The scattering parameter of the potential r e^(−r) in two dimensions, |m| = 1, bounded by its Born series

In the continuum in two dimensions, H = −∇² + g v(r) (ħ = 1, mass ½), with v(r) = r e^(−r). At zero energy and |m| = 1 the radial function R approaches r − a/r. How tightly do N Born terms confine a at g = −1.02 and g = 2.5, and what changes with |m| = 2?

Bounds are rounded outwards (lower ones down, upper ones up), as is the limit on the eigenvalues x, but coefficients in formulas go to the nearest. Percentages, except shares of μ, come from the printed numbers.

In the Born series a = m₀g − m₁g² + m₂g³ − …, each order inserts v and the zero-energy Green function min(r, s)/(2 max(r, s)) once more. Piecewise Taylor polynomials enclose these nested integrals in 0.3 s:

m₀ = ∫ r³ v dr/2 = 12
m₁ ≈ 5.437500, m₂ ≈ 3.018519, m₃ ≈ 1.741110, m₄ ≈ 1.013473, m₅ ≈ 0.5913139, m₆ ≈ 0.3452202

These are moments of a positive measure μ on the eigenvalues x of the Birman–Schwinger kernel K = √v (−∇²)⁻¹ √v, and a = ∫ g dμ/(1 + gx). Here Tr K = 1 and Tr K² ≈ 0.37500, which exceeds each x², so 0 < x < 1/1.63. For g > −1.63, Jensen's inequality for dμ shows that 12.0000g/(1 + 0.453125g) is below a for repulsion and above it for attraction. For x dμ it gives a ≤ 12.0000g − 5.43750g²/(1 + 0.555130g). For (1 − 1.63x)dμ, whose mean is (m₁ − 1.63m₂)/(m₀ − 1.63m₁) ≈ 0.164914, it gives a ≥ 4.29010g/(1 + 0.164914g) + 7.70990g/(1 + 100g/163). With m₀m₂ − m₁² ≈ 6.6558, m₀m₃ − m₁m₂ ≈ 4.4801 and m₁m₃ − m₂² ≈ 0.35583, the two-point Gauss rule sharpens the first formula to (12.0000g + 2.63988g²)/(1 + 0.673115g + 0.0534620g²). Decimals are shown rounded, while these formulas, the Born sums and the bounds use unrounded ones. The tables use such rules for N moments, fixing nodes at the ends of the range as needed (Radau, Lobatto), and gaps are relative to a as found by direct integration.

At g = −1.02 the sector has no bound state, since 1.02 < 1.63:
N | Born sum | lower | upper | gap
1 | −12.24 | −32.8 | −12.2 | 80%
2 | −17.90 | −27.4 | −22.7 | 18%
3 | −21.10 | −26.28 | −25.28 | 3.9%
4 | −22.99 | −25.96 | −25.724 | 0.92%
5 | −24.10 | −25.781 | −25.7491 | 0.12%
6 | −24.77 | −25.7527 | −25.750542 | 0.0084%
Direct integration (uncertified) gives −25.750582, so the four-term sum misses by 11% and the Gauss rule by 0.10%.

At g = 2.5 the series diverges, its radius being below m₀/m₁ ≈ 2.207:
N | Born sum | lower | upper | gap
1 | 30.00 | 11.8 | 30.0 | 118%
2 | −3.984 | 14.0 | 16.6 | 17%
3 | 43.18 | 15.20 | 15.77 | 3.7%
4 | −24.83 | 15.412 | 15.55 | 0.89%
5 | 74.14 | 15.425 | 15.4413 | 0.11%
6 | −70.22 | 15.43825 | 15.4400 | 0.011%
7 | 140.5 | 15.438319 | 15.4384102 | 0.00059%
Direct integration (uncertified) gives 15.4384009, so the upper bound has 81% of the slack at N = 4.

With |m| = 2, R approaches r² − a/r²:
m₀ = ∫ r⁵ v dr/4 = 180
m₁ ≈ 16.17188, m₂ ≈ 2.610718, m₃ ≈ 0.4908644
Now Tr K = 1/2 = 0.5 and Tr K² ≈ 0.054254, so 0 < x < 1/4.2. For g > −4.2, 139.248g/(1 + 0.0464574g) + 40.7516g/(1 + 5g/21) ≤ a ≤ 180.000g − 16.1719g²/(1 + 0.161436g). At g = −1.02 that is −204.00 ≤ a ≤ −203.74, around the integrated −203.8623, a gap of 0.13% instead of 3.9%. The Gauss rule (180.000g + 23.6764g²)/(1 + 0.221379g + 0.00538555g²) gives a ≤ −203.8571. Numerically, the largest x is 1/4.880 instead of 1/1.712, and its share of μ 30% instead of 73%.